Weighted cluster bounds for the Hubbard model with correlated hopping on a chain with triangles, four-rings and three sites per cell at n = 4/3

Spin-½ electrons move on an infinite one-dimensional lattice with sites A, B and C in each cell. Each cell's bonds, with the far end's cell offset in brackets, are of three types:
  α: A–B, B–C
  β: A–C
  γ: B–A(1), C–B(1)
Coordination numbers are 3 for A and C, and 4 for B.

  H = Σ_bonds [−t T_ij + κ(X_ij + X_ji)] + Σ_sites U d_i,

with T_ij = Σ_σ (c†_iσ c_jσ + h.c.), n_i = n_i↑ + n_i↓, d_i = n_i↑ n_i↓ and X_ij = Σ_σ (c†_iσ c_jσ + h.c.) n_i,−σ. Here t = 1, κ = 0.4 and U = 4. There are n = 4/3 electrons per site, or 4 per cell, and e is the ground-state energy per site. How well do clusters of 2 to 8 sites bound e from below?

Bounds are rounded outwards (lower ones down, upper ones up), and levels are rounded down unless marked “about”. Unless stated otherwise, gaps and percentages come from the printed numbers.

Single bonds. Sharing each site's terms equally among its bonds writes H − μ Σ n_i, with μ = 5.3, as a sum of two-site operators h.
  α, 2 per cell (1 = A, 2 = B): h = −T_12 + 0.4(X_12 + X_21) + (4/3) d_1 + d_2 − (53/30) n_1 − 1.325 n_2. With N = 0 to 4 electrons the lowest levels are 0, −2.5700, −3.8538, −833/240 − (1/240)√2473 ≥ −3.6781 and −3.85.
  β, 1 per cell (1 = A, 2 = C): h = −T_12 + 0.4(X_12 + X_21) + (4/3)(d_1 + d_2) − (53/30)(n_1 + n_2). The levels are 0, −83/30, −43/15 − (2/15)√106 ≥ −4.2395, −25/6 and −4.4.
  γ, 2 per cell (1 = B, 2 = A): h = −T_12 + 0.4(X_12 + X_21) + d_1 + (4/3) d_2 − 1.325 n_1 − (53/30) n_2. The levels are 0, −2.5700, −3.8538, −833/240 − (1/240)√2473 ≥ −3.6781 and −3.85.
A cell has ⟨Σ n_i⟩ = 4, so e ≥ [2 × (−3.8538) − 4.4 + 2 × (−3.8538) + 5.3 × 4]/3 = 0.4616.

Upper bounds come from trial states. Uncorrelated sites, filled at random so as to minimize just the on-site terms, have energy 4/3. A Hartree–Fock state in a doubled cell (local spins up to 0.27, hardly any net spin) gives e ≤ 1.0912. Matrix-product states of bond dimension 16, 40 and 100 give e ≤ 1.0243, 1.0149 and 1.0140. A gap is the distance from a lower bound to 1.0140, relative to the energy 4/3 − 1.0140 ≈ 0.3193 gained over the uncorrelated sites.

Anderson's clusters. Averaging a ground state over the lattice's symmetries keeps its energy and gives equivalent terms equal means. The equivalent sites are A ~ C. So if a cluster operator h has the same total coefficient, for each type of term, as one cell of H − μ Σ n_i, then 3e − 4μ = ⟨h⟩, which is at least the lowest level λ of h over all sectors of particle number and Sᶻ. Each bound has its own best μ, and a cluster's means refer to a mixture of the lowest states of h with the right density. Several clusters (I, II, …) may share h, and then their λ add. In equal sharing, each of them counts once for every symmetric copy that it has per cell. The table gives the lower bound on e when each total is shared equally, and when the shares are optimized. Sites are named by position, so B1 is site B of cell 1.
row | sites | shape | bonds | largest sector | equal weights | optimized | gap | seconds
(a) | A0 B0 C0; B0 C0 A1 | triangle; path | 2α 1β; 1α 1γ | 9 | 0.5809 | 0.8462 | 53% | 0.1
(b) | A0 B0 C0; A0 C0 B1 | triangle; path | 2α 1β; 1β 1γ | 9 | 0.5397 | 0.8233 | 60% | 0.1
(c) | A0 B0 C0 A1 | triangle, one dangling site | 2α 1β 1γ | 36 | 0.8079 | 0.8753 | 43% | <0.1
(d) | A0 B0 C0 B1 | triangle, one dangling site | 2α 1β 1γ | 36 | 0.7640 | 0.8826 | 41% | 0.1
(e) | A0 B0 C0 A1 B1 | triangle, 4-ring | 3α 1β 2γ | 100 | 0.8836 | 0.9166 | 31% | 0.4
(f) | B0 A1 B1 C1 B2 | triangle, two dangling sites | 2α 1β 2γ | 100 | 0.8841 | 0.8887 | 39% | 0.2
(g) | A0 B0 C0 A1 B1 C1 | two triangles, 4-ring | 4α 2β 2γ | 400 | 0.8515 | 0.9180 | 30% | 0.5
(h) | A0 B0 C0 A1 B1 C1 A2 | two triangles, 4-ring, one dangling site | 4α 2β 3γ | 1225 | 0.9347 | 0.9811 | 10% | 4
(i) | C0 A1 B1 C1 A2 B2 C2 A3 | two triangles, 4-ring, two dangling sites | 4α 2β 4γ | 4900 | 0.9645 | 0.9890 | 7.8% | 9
With equal weights (g) loses to some smaller cluster. Optimized, (h) with 7 sites beats every equal-weight row.

Number the sites as listed, from 1. Row (a) has bonds α 12 23, β 13 in I and α 12, γ 13 in II. Its optimized weights, at μ = 4.69, round to
  h on I = −1.5(T_12 + T_23)/2 − T_13 + 0.68(X_12 + X_32)/2 + 0.32(X_21 + X_23)/2 + 0.8(X_13 + X_31)/2 + 4.74(d_1 + d_3)/2 + 1.07 d_2 − 5.19(n_1 + n_3)/2 − 1.27 n_2.
  h on II = −0.5 T_12 − 2 T_13 + 0.12 X_21 + 0.48 X_12 + 0.8 X_13 + 0.8 X_31 + 0.1 d_2 + 3.16 d_3 + 2.93 d_1 − 0.09 n_2 − 4.1 n_3 − 3.42 n_1.
With 0, 1, 2, … electrons the lowest levels are about 0.00, −4.01, −6.65, −7.162, −7.170, −7.169, −7.11 on I; 0.00, −5.81, −8.91, −9.058, −9.053, −9.067, −9.030 on II. The proved minima give e ≥ [−7.1699 − 9.0675 + 4.69 × 4]/3 ≥ 0.8408. A separate certificate, not shown, has less rounded coefficients, and its own minima over all particle numbers give 0.8462.

Row (d) has bonds α 12 23, β 13, γ 34. Its optimized weights, at μ = 4.63, round to
  h = −0.67 T_12 − 1.33 T_23 − T_13 − 2 T_34 + 0.14 X_12 + 0.66 X_32 + 0.33 X_21 + 0.47 X_23 + 0.2 X_13 + 0.6 X_31 + 0.8 X_43 + 0.8 X_34 + 1.09 d_1 + 6.91 d_3 + 1.49 d_2 + 2.51 d_4 − 1.25 n_1 − 8.01 n_3 − 1.75 n_2 − 2.88 n_4.
The levels are about 0.00, −9.06, −12.90, −14.82, −15.876, −15.873, −15.870, −15.78, −15.78. The proved minimum gives e ≥ [−15.8758 + 4.63 × 4]/3 = 0.8814. A separate certificate with less rounded coefficients gives 0.8826.

Row (f) has bonds α 23 34, β 24, γ 12 45. Its optimized weights, at μ = 4.65, round to
  h = −2(T_23 + T_34)/2 − T_24 − 2(T_12 + T_45)/2 + 0.8(X_23 + X_43)/2 + 0.8(X_32 + X_34)/2 + 0.8(X_24 + X_42)/2 + 0.8(X_12 + X_54)/2 + 0.8(X_21 + X_45)/2 + 8(d_2 + d_4)/2 + 2.45(d_1 + d_5)/2 + 1.55 d_3 − 9.3(n_2 + n_4)/2 − 2.85(n_1 + n_5)/2 − 1.8 n_3.
The levels are about 0.00, −6.30, −10.97, −13.04, −14.66, −15.68, −15.934, −15.86, −15.933, −15.83, −15.900. The proved minimum gives e ≥ [−15.9339 + 4.65 × 4]/3 = 0.8887.

Row (g) has bonds α 12 23 45 56, β 13 46, γ 24 35. In its certificate, at μ = 4.4, h is the sum over rows of the coefficient times the average of the operators.
operators | equal share | mean at equal shares (uncertified) | optimized coefficient, rounded
T_ij on α bonds, total −2:
  T_12, T_56 | 1/2 | 0.57 | −0.69
  T_23, T_45 | 1/2 | 0.28 | −1.31
d_i on A and C, total 8:
  d_1, d_6 | 1/2 | 0.72 | 1.32
  d_3, d_4 | 1/2 | 0.23 | 6.68
X_ij on α bonds with i on A and C, total 0.8:
  X_12, X_65 | 1/2 | 0.51 | 0.23
  X_32, X_45 | 1/2 | 0.17 | 0.57
X_ij on α bonds with i on B, total 0.8:
  X_21, X_56 | 1/2 | 0.38 | 0.38
  X_23, X_54 | 1/2 | 0.17 | 0.42
X_ij on β bonds, total 0.8:
  X_13, X_64 | 1/2 | 0.51 | 0.21
  X_31, X_46 | 1/2 | 0.38 | 0.59
n_i on A and C, total −8.8:
  n_1, n_6 | 1/2 | 1.72 | −1.42
  n_3, n_4 | 1/2 | 1.14 | −7.38
The terms that leave no choice add −(T_13 + T_46)/2 − 2(T_24 + T_35)/2 + 4(d_2 + d_5)/2 + 0.8(X_24 + X_53)/2 + 0.8(X_35 + X_42)/2 − 4.4(n_2 + n_5)/2.
The levels are about 0.00, −4.85, −9.01, −11.31, −13.12, −13.92, −14.57, −14.79, −14.846, −14.797, −14.77, −14.50, −14.40. The proved minimum gives e ≥ [−14.8460 + 4.4 × 4]/3 = 0.9180. Equal weights let ⟨n_1⟩ exceed ⟨n_3⟩ by 0.58, and the optimum brings both to about 1.38.

Reweighting (g) gains 0.0665, or 41% of its gap at equal weights. By the unrounded bounds of separate runs, reweighting only n_i gives 69% of that gain, only d_i gives 60%, only X_ij gives 52% and only T_ij gives 21%. Reweighting all but n_i gives 82%, all but d_i gives 86%, all but X_ij gives 98% and all but T_ij gives 95%.

The gap 0.0960 of (g) splits among the terms of H by the difference of their uncertified means:
term | coefficient per site | mean in the bound | in the best trial state | part of the gap
T_ij on α bonds | −2/3 | 0.5672 | 0.5104 | 0.038
T_ij on β bonds | −1/3 | 0.6491 | 0.5955 | 0.018
T_ij on γ bonds | −2/3 | 1.2119 | 0.9203 | 0.194
d_i on A and C | 8/3 | 0.4137 | 0.4042 | −0.025
d_i on B | 4/3 | 0.3135 | 0.3066 | −0.009
X_ij on α bonds with i on A and C | 4/15 | 0.4446 | 0.4012 | −0.012
X_ij on α bonds with i on B | 4/15 | 0.3821 | 0.3561 | −0.007
X_ij on β bonds | 4/15 | 0.5008 | 0.4715 | −0.008
X_ij on γ bonds with i on B | 4/15 | 0.7686 | 0.6248 | −0.038
X_ij on γ bonds with i on A and C | 4/15 | 0.9008 | 0.6948 | −0.055

Result: 0.9890 ≤ e ≤ 1.0140, a gap of 7.8%. The lower bound comes from row (i), by a separate certificate that is not shown. The best mean-field energy found, 1.0912, is too high by 0.0772 to 0.1022.